A sum of squares for the Hubbard model on a triangular prism

The operator cᵢσ removes an electron of spin σ, with nᵢσ = c†ᵢσcᵢσ and nᵢ = nᵢ↑ + nᵢ↓. Summing over both spins, over all sites and over the bonds 1–2, 1–3, 1–4, 2–3, 2–5, 3–6, 4–5, 4–6, 5–6, H = −Σ t(c†ᵢσcⱼσ + h.c.) + Σ U nᵢ↑nᵢ↓. There are N particles. Enclose the lowest eigenvalue E₀ for
  (a) t = 1; U = 2; N = 6
  (b) t = 3; U = 1; N = 6

Bounds are rounded outwards (lower ones down, upper ones up). Percentages come from the rounded numbers as printed.

(a) The aim is to write the energy as a constant plus squares A†A, whose means cannot be negative. H is unchanged by complex conjugation, ↑ ↔ ↓ and the site permutations (1 5 3 4 2 6) and (1 2)(4 5). Average the ground state over the group that these generate, and write ≃ between operators that then have equal means. Then H ≃ −24c†₁↑c₂↑ − 12c†₁↑c₄↑ + 12n₁↑n₁↓. Take
  A₁ = 4c₁↑ − 3c₂↑ − 5c₄↑ + 2c₅↑ − 2n₂↓c₂↑ + 3n₆↓c₆↑
    A₁†A₁ = 16n₁↑ + 9n₂↑ + 25n₄↑ + 4n₅↑ + 16n₂↑n₂↓ + 9n₆↑n₆↓ − (12c†₁↑c₂↑ + 20c†₁↑c₄↑ − 8c†₁↑c₅↑ − 15c†₂↑c₄↑ + 6c†₂↑c₅↑ + 10c†₄↑c₅↑ + 8n₂↓c†₁↑c₂↑ − 10n₂↓c†₂↑c₄↑ + 4n₂↓c†₂↑c₅↑ − 12n₆↓c†₁↑c₆↑ + 9n₆↓c†₂↑c₆↑ + 15n₆↓c†₄↑c₆↑ − 6n₆↓c†₅↑c₆↑ + 6n₂↓n₆↓c†₂↑c₆↑ + h.c.) ≃ 54n₁↑ − 44c†₁↑c₂↑ − 52c†₁↑c₄↑ + 46c†₁↑c₅↑ + 25n₁↑n₁↓ − 34n₁↑c†₁↓c₂↓ − 8n₁↑c†₁↓c₄↓ + 26n₁↑c†₁↓c₅↓ − 12n₁↑n₅↑c†₁↓c₅↓
  A₂ = c†₁↑ + 3c†₃↑ + 5c†₄↑ + 5c†₅↑ + 11c†₆↑ + 2n₂↓c†₂↑ − 6n₆↓c†₆↑
    A₂†A₂ = 181 − n₁↑ + 4n₂↓ − 9n₃↑ − 25n₄↑ − 25n₅↑ − 121n₆↑ − 96n₆↓ − 4n₂↑n₂↓ + 96n₆↑n₆↓ − (3c†₁↑c₃↑ + 5c†₁↑c₄↑ + 5c†₁↑c₅↑ + 11c†₁↑c₆↑ + 15c†₃↑c₄↑ + 15c†₃↑c₅↑ + 33c†₃↑c₆↑ + 25c†₄↑c₅↑ + 55c†₄↑c₆↑ + 55c†₅↑c₆↑ + 2n₂↓c†₁↑c₂↑ + 6n₂↓c†₂↑c₃↑ + 10n₂↓c†₂↑c₄↑ + 10n₂↓c†₂↑c₅↑ + 22n₂↓c†₂↑c₆↑ − 6n₆↓c†₁↑c₆↑ − 18n₆↓c†₃↑c₆↑ − 30n₆↓c†₄↑c₆↑ − 30n₆↓c†₅↑c₆↑ − 12n₂↓n₆↓c†₂↑c₆↑ + h.c.) ≃ 181 − 273n₁↑ − 276c†₁↑c₂↑ − 76c†₁↑c₄↑ − 92c†₁↑c₅↑ + 92n₁↑n₁↓ + 104n₁↑c†₁↓c₂↓ + 16n₁↑c†₁↓c₄↓ − 52n₁↑c†₁↓c₅↓ + 24n₁↑n₅↑c†₁↓c₅↓
  A₃ = c†₃↑c₂↑ − 2n₃↑n₃↓
    A₃†A₃ = n₂↑ − n₂↑n₃↑ + 4n₃↑n₃↓ − (2n₃↓c†₂↑c₃↑ + h.c.) ≃ n₁↑ + 4n₁↑n₁↓ − n₁↑n₂↑ − 4n₁↑c†₁↓c₂↓
  (Σn − 6) ≃ −6 + 12n₁↑, whose mean is 0
Let W = 2A₁†A₁ + A₂†A₂ + 9A₃†A₃ + 13(Σn − 6), and compare it with the energy term by term:
operator | coefficient in W | in 15H
c†₁↑c₂↑ | 2·(−44) − 276 = −364 | −360
c†₁↑c₄↑ | 2·(−52) − 76 = −180 | −180
n₁↑n₁↓ | 2·25 + 92 + 9·4 = 178 | 180
n₁↑ | 2·54 − 273 + 9 + 13·12 = 0 | 0
c†₁↑c₅↑ | 2·46 − 92 = 0 | 0
n₁↑c†₁↓c₂↓ | 2·(−34) + 104 + 9·(−4) = 0 | 0
n₁↑c†₁↓c₅↓ | 2·26 − 52 = 0 | 0
n₁↑c†₁↓c₄↓ | 2·(−8) + 16 = 0 | 0
n₁↑n₅↑c†₁↓c₅↓ | 2·(−12) + 24 = 0 | 0
n₁↑n₂↑ | 9·(−1) = −9 | 0
1 | 181 + 13·(−6) = 103 | 0
So 15H ≃ W − 103 + 4c†₁↑c₂↑ + 2n₁↑n₁↓ + 9n₁↑n₂↑. As ⟨W⟩ ≥ 0 and products of n's have means in [0, 1] and the other terms in [−½, ½], E₀ ≥ (−103 − 2)/15 = −7.

For an upper bound, fill the orthogonal orbitals (−1, −1, −1, 1, 1, 1), (−1, 1, 0, −1, 1, 0) and (1, 1, 1, 1, 1, 1) with both spins. Then γᵢⱼ = ⟨c†ᵢcⱼ⟩ for one spin is the sum of vᵢvⱼ/|v|² over the orbitals v, so γ₁₁ = γ₂₂ = γ₄₄ = γ₅₅ = 7/12, γ₃₃ = γ₆₆ = γ₁₃ = γ₂₃ = γ₄₆ = γ₅₆ = 1/3, γ₁₂ = γ₄₅ = 1/12, γ₁₄ = γ₂₅ = 1/4, γ₃₆ = 0. By Wick's theorem, ⟨nᵢnⱼ⟩ = γᵢᵢγⱼⱼ − γᵢⱼ², without the last term for opposite spins, so ⟨n₁↑n₁↓⟩ = ⟨n₂↑n₂↓⟩ = ⟨n₄↑n₄↓⟩ = ⟨n₅↑n₅↓⟩ = 49/144, ⟨n₃↑n₃↓⟩ = ⟨n₆↑n₆↓⟩ = 1/9. This gives −8·(1/12) − 16·(1/3) − 8·(1/4) = −8 from the hopping and 8·(49/144) + 4·(1/9) = 19/6 from the interaction. So ⟨H⟩ = −29/6 ≤ −4.8333.

Hence −7 ≤ E₀ ≤ −4.8333, a gap of 27% of the energy that the trial state gains by hopping (8). Numerically (uncertified) E₀ ≈ −5.5903, so the lower bound has 65% of the slack.

(b) Average as before. Then H ≃ −72c†₁↑c₂↑ − 36c†₁↑c₄↑ + 6n₁↑n₁↓. Take
  A₁ = 6c₁↑ − 6c₂↑ − 5c₄↑ + 5c₅↑
    A₁†A₁ = 36n₁↑ + 36n₂↑ + 25n₄↑ + 25n₅↑ − (36c†₁↑c₂↑ + 30c†₁↑c₄↑ − 30c†₁↑c₅↑ − 30c†₂↑c₄↑ + 30c†₂↑c₅↑ + 25c†₄↑c₅↑ + h.c.) ≃ 122n₁↑ − 122c†₁↑c₂↑ − 120c†₁↑c₄↑ + 120c†₁↑c₅↑
  A₂ = 2c†₁↑ + 2c†₂↑ + c†₃↑ + 6c†₄↑ + 6c†₅↑ + 6c†₆↑
    A₂†A₂ = 117 − 4n₁↑ − 4n₂↑ − n₃↑ − 36n₄↑ − 36n₅↑ − 36n₆↑ − (4c†₁↑c₂↑ + 2c†₁↑c₃↑ + 12c†₁↑c₄↑ + 12c†₁↑c₅↑ + 12c†₁↑c₆↑ + 2c†₂↑c₃↑ + 12c†₂↑c₄↑ + 12c†₂↑c₅↑ + 12c†₂↑c₆↑ + 6c†₃↑c₄↑ + 6c†₃↑c₅↑ + 6c†₃↑c₆↑ + 36c†₄↑c₅↑ + 36c†₄↑c₆↑ + 36c†₅↑c₆↑ + h.c.) ≃ 117 − 117n₁↑ − 232c†₁↑c₂↑ − 60c†₁↑c₄↑ − 120c†₁↑c₅↑
  A₃ = 2 − 2n₂↑ − 2n₂↓ − c†₃↑c₂↑ + 2n₃↑n₃↓
    A₃†A₃ = 4 − 3n₂↑ − 4n₂↓ + 8n₂↑n₂↓ − n₂↑n₃↑ + 12n₃↑n₃↓ − 8n₂↑n₃↑n₃↓ − 8n₂↓n₃↑n₃↓ − (2c†₂↑c₃↑ − 2n₂↓c†₂↑c₃↑ + 2n₃↓c†₂↑c₃↑ + h.c.) ≃ 4 − 7n₁↑ − 4c†₁↑c₂↑ + 20n₁↑n₁↓ − n₁↑n₂↑ − 16n₁↑n₁↓n₂↑
  (Σn − 6) ≃ −6 + 12n₁↑, whose mean is 0
Let W = 2A₁†A₁ + 2A₂†A₂ + 3A₃†A₃ + (Σn − 6):
operator | in W | in 10H
c†₁↑c₂↑ | 2·(−122) + 2·(−232) + 3·(−4) = −720 | −720
c†₁↑c₄↑ | 2·(−120) + 2·(−60) = −360 | −360
n₁↑n₁↓ | 3·20 = 60 | 60
n₁↑ | 2·122 + 2·(−117) + 3·(−7) + 12 = 1 | 0
c†₁↑c₅↑ | 2·120 + 2·(−120) = 0 | 0
n₁↑n₁↓n₂↑ | 3·(−16) = −48 | 0
n₁↑n₂↑ | 3·(−1) = −3 | 0
1 | 2·117 + 3·4 − 6 = 240 | 0
So 10H ≃ W − 240 − n₁↑ + 3n₁↑n₂↑ + 48n₁↑n₁↓n₂↑. Thus E₀ ≥ (−240 − 1)/10 = −241/10 = −24.1.

For an upper bound, fill the orthogonal orbitals (0, 0, 0, 1, 1, 1), (−1, 0, 1, −1, 0, 1) and (1, 1, 1, 0, 0, 0) with both spins. Then γ₁₁ = γ₃₃ = γ₄₄ = γ₆₆ = 7/12, γ₂₂ = γ₅₅ = γ₁₂ = γ₂₃ = γ₄₅ = γ₅₆ = 1/3, γ₁₃ = γ₄₆ = 1/12, γ₁₄ = γ₃₆ = 1/4, γ₂₅ = 0. By Wick's theorem, ⟨n₁↑n₁↓⟩ = ⟨n₃↑n₃↓⟩ = ⟨n₄↑n₄↓⟩ = ⟨n₆↑n₆↓⟩ = 49/144, ⟨n₂↑n₂↓⟩ = ⟨n₅↑n₅↓⟩ = 1/9. This gives −48·(1/3) − 24·(1/12) − 24·(1/4) = −24 from the hopping and 4·(49/144) + 2·(1/9) = 19/12 from the interaction. So ⟨H⟩ = −269/12 ≤ −22.4166.

Hence −24.1 ≤ E₀ ≤ −22.4166, a gap of 7.0% of the energy that the trial state gains by hopping (24). Numerically E₀ ≈ −22.6868, so the lower bound has 84% of the slack.